Consistent marginals for a spin-½ Heisenberg strip with four sites, one triangle, one square and one pendant spin per cell

Each cell n ∈ ℤ has spins aₙ, bₙ, cₙ and dₙ of length ½ (ħ = 1), and

H = Σₙ [aₙ·bₙ + aₙ·cₙ + cₙ·aₙ₊₁ + aₙ·aₙ₊₁ + cₙ·dₙ + dₙ·cₙ₊₁].

Bound the ground-state energy per cell, e, by requiring a cluster's density matrix to look translation invariant.

Gaps and percentages come from the printed, rounded numbers.

On the consecutive sites d₁, a₂, b₂, c₂, d₂, a₃ (written d₁…a₃), sharing each term equally among its copies gives

K = a₂·b₂ + a₂·c₂ + c₂·a₃ + a₂·a₃ + c₂·d₂ + d₁·c₂,

whose translates add up to H. The sectors of K begin at −1.952 for total spin 0 (5 multiplets), −2.1289 for 1 (9), −1.054 for 2 (5) and 1.5 for 3 (1). So e ≥ −2.1289 (bounds are verified and rounded outwards). Averaged over translations, the true state has the same reduced density matrix (marginal) on d₁a₂ and d₂a₃, and minimizing ⟨K⟩ under that condition raises the bound to −2.0942. To see what matters, each row below requires one more operator to have the same mean on all its copies in the cluster. Each was picked for its gain and simplicity, from up to 13 tried at that step.

operator | copies' means in the previous optimal density matrix | e ≥ | part of the full gain so far
dₙ·aₙ₊₁ | 0.01, 0.19 | −2.0942 | 100%

The multipliers of these conditions add terms that cancel between translates. Rounded, they give the certificate

K′ = a₂·b₂ + a₂·c₂ + c₂·a₃ + a₂·a₃ + c₂·d₂ + d₁·c₂ − 0.24 d₁·a₂ + 0.24 d₂·a₃.

The sectors of K′ begin at −2.092 for total spin 0, −2.0945 for 1, −1.051 for 2 and 1.5 for 3. So e ≥ −2.0945. The last row's −2.0942 uses the multipliers before rounding, in a separate certificate.

Matrix-product states of bond dimension χ give e ≤ −1.667 (χ = 2), −1.833 (χ = 4), −1.882 (χ = 8), −1.899 (χ = 16) and −1.901 (χ = 32). The best product state found has −1.125, so the correlation energy is about 0.776. The table's three lower bounds impose no condition, equal means for the terms of H, and equal marginals. The gap from the third to −1.901 is given relative to the correlation energy.

best cluster tried of each length | states | no condition | terms of H | marginals | gap | time
d₁…a₃ | 64 | −2.1289 | −2.1289 | −2.0942 | 25% | 0.05 s
c₁…a₃ | 128 | −2.141 | −2.083 | −2.082 | 23% | 0.03 s
b₁…a₃ | 256 | −2.141 | −2.083 | −2.080 | 23% | 0.04 s
a₁…a₃ | 512 | −2.057 | −2.019 | −2.004 | 13% | 0.1 s
d₁…a₄ | 1024 | −2.020 | −1.964 | −1.954 | 6.8% | 0.3 s
c₁…a₄ | 2048 | −2.038 | −1.962 | −1.948 | 6.1% | 1 s
a₁…d₃ | 4096 | −2.053 | −1.972 | −1.938 | 4.8% | 6 s

Hence −1.938 ≤ e ≤ −1.901. The lower bound comes from the marginals on a₁…d₃, by a separate certificate that is not printed. On a₁…d₃, operators outside H close 48% of the gap left at −1.972.

uncertified mean | optimum on 6 spins | on 12 | trial state
aₙ·bₙ | −0.593 | −0.636 | −0.633
aₙ·cₙ | −0.103 | −0.166 | −0.173
cₙ·aₙ₊₁ | −0.145 | −0.154 | −0.173
aₙ·aₙ₊₁ | −0.322 | −0.114 | −0.095
cₙ·dₙ | −0.457 | −0.439 | −0.408
dₙ·cₙ₊₁ | −0.475 | −0.429 | −0.420
dₙ·aₙ₊₁ | 0.079 | 0.126 | 0.129

The optimum has entropy 1.94 bits on d₁…a₃ but 1.97 on d₁a₂, a drop that no translation-invariant state can have. On a₁…d₃ the drop is 1.1 bits.